A random-field ferromagnet on the diamond lattice, repeating every 16 sites

The infinite diamond lattice has sites (0,0,0), (1,1,1), repeated with periods (2,2,0), (2,0,2) and (0,2,2), with metric R² = x² + y² + z². Spins σ = ±1 have H = −Σ J σσ′ − Σ η σ, with bonds on the pairs at R² = 3. The couplings have periods (4,4,0), (4,0,4) and (0,4,4). A cell's sites are a (0,0,0), b (2,2,0), c (1,1,1), d (3,3,1), e (2,0,2), f (0,2,2), g (4,2,2), h (2,4,2), i (3,1,3), j (1,3,3), k (5,3,3), l (3,5,3), m (2,2,4), n (4,4,4), o (3,3,5), p (5,5,5). Two letters name a bond, which may cross into the next cell. Unless listed, J = 1 and η = 0.

Sample 1: η = −1 on a, i; η = 1 on n; η = −2 on h, k; η = 2 on l; η = −3 on b; η = 3 on d, j; η = −4 on c; η = 4 on g, m, p.
Sample 2: η = −1 on h, l; η = −2 on e; η = 2 on p; η = −3 on a, i; η = −4 on d; η = 4 on j.
Sample 3: η = −1 on h; η = −2 on d, g; η = 2 on c, l, p; η = −3 on j, n; η = 3 on e, f; η = −4 on a, b, i; η = 4 on k.
Sample 4: η = −1 on n; η = 1 on f; η = −2 on j; η = −3 on h; η = 3 on i; η = −4 on k.

Bound each sample's ground-state energy per cell, E₀, over all configurations of the infinite lattice.

Per cell, E = −S + 2W, where S is the sum of the strengths |J| and |η|, and W is that sum over the broken (positive) terms. A path of bonds between opposite fields, written [a…b], must break a bond or an end's field. If such paths are weighted so that those through each term add to at most its strength, their total weight is at most W. Those tried here repeat no letter and have at most 6 terms.

Sample 1 has S = 66. Its shortest candidates have 3 terms ([ad], [aj], [bd], [bl], [dh], [gi], [gk], [hj], [hl], [hp], [im], [kn]), and the best weights give W ≥ 8. Breaking bd, bl, gk, kn, a, h, i in every cell (a single letter is a field) would pay for these, but gives [cfj] no break. Allowing up to 4, 5 terms (44, 134 candidates) gives 10, 12.
The certificate puts weight 1 on [ad], [bl], [bd], [dh], [hl], [im], [kn], [bkg], [cfj], [caj], [ceom], [giek]. So E₀ ≥ −66 + 2·12 = −42.
Setting σ = −1 only on a, b, c, e, i, k breaks ad, aj, bd, bl, cf, eo, gi, gk, im, kn, h, so W = 12 and E₀ = −42. The shortest paths proved 67% of W. A ground state can break terms with spare strength only at zero density, and here these are ai, bc, dg, fl, fo, gp, hj, hp, jm, ln, mp, no, np, c, g, j, m, p.

Sample 2 has S = 52. Its shortest candidates have 3 terms ([aj], [hj], [hp]), and the best weights give W ≥ 2. Breaking aj, h in every cell would pay for these, but gives [dhp] no break. Allowing up to 4 terms (15 candidates) gives 6.
The certificate puts weight 1 on [aj], [hj], [dhp], [imj], [igp], [jfl]. So E₀ ≥ −52 + 2·6 = −40.
Setting σ = +1 only on j breaks aj, fj, hj, jm, p, so W = 6 and E₀ = −40. The shortest paths proved 33% of W.

Sample 3 has S = 71. Its shortest candidates have 3 terms ([ac], [bc], [bk], [bl], [ei], [fj], [gk], [gp], [hl], [hp], [kn], [ln], [np]), and the best weights give W ≥ 11. Breaking ac, bc, bk, ei, fj, gk, kn, l, p in every cell would pay for these, but gives [blf] no break. Allowing up to 4, 5 terms (49, 166 candidates) gives 13, 14.
The certificate puts weight 1 on [ac], [bl], [bk], [bc], [ei], [fj], [gp], [gk], [hl], [kn], [eon], [fln], [jhp], [fomi]. So E₀ ≥ −71 + 2·14 = −43.
Setting σ = +1 only on c, e, f, k breaks ac, bc, bk, ei, eo, fj, fl, fo, gk, kn, l, p, so W = 14 and E₀ = −43. The shortest paths proved 79% of W. Strength is spare on ad, ai, aj, bd, ce, cf, dg, dh, ek, gi, jm, mp, np, a, b, d, e, i, j, k.

Sample 4 has S = 46. Its shortest candidate has 3 terms ([fj]), and the best weights give W ≥ 1. Breaking fj in every cell would pay for it, but gives [fon] no break. Allowing up to 4 terms (9 candidates) gives 4.
The certificate puts weight 1 on [fj], [iek], [iaj], [igk]. So E₀ ≥ −46 + 2·4 = −38.
Setting σ = −1 on the whole cell breaks f, i, so W = 4 and E₀ = −38. The shortest paths proved 25% of W.

All this took 0.1 s, with the cell's paths already listed.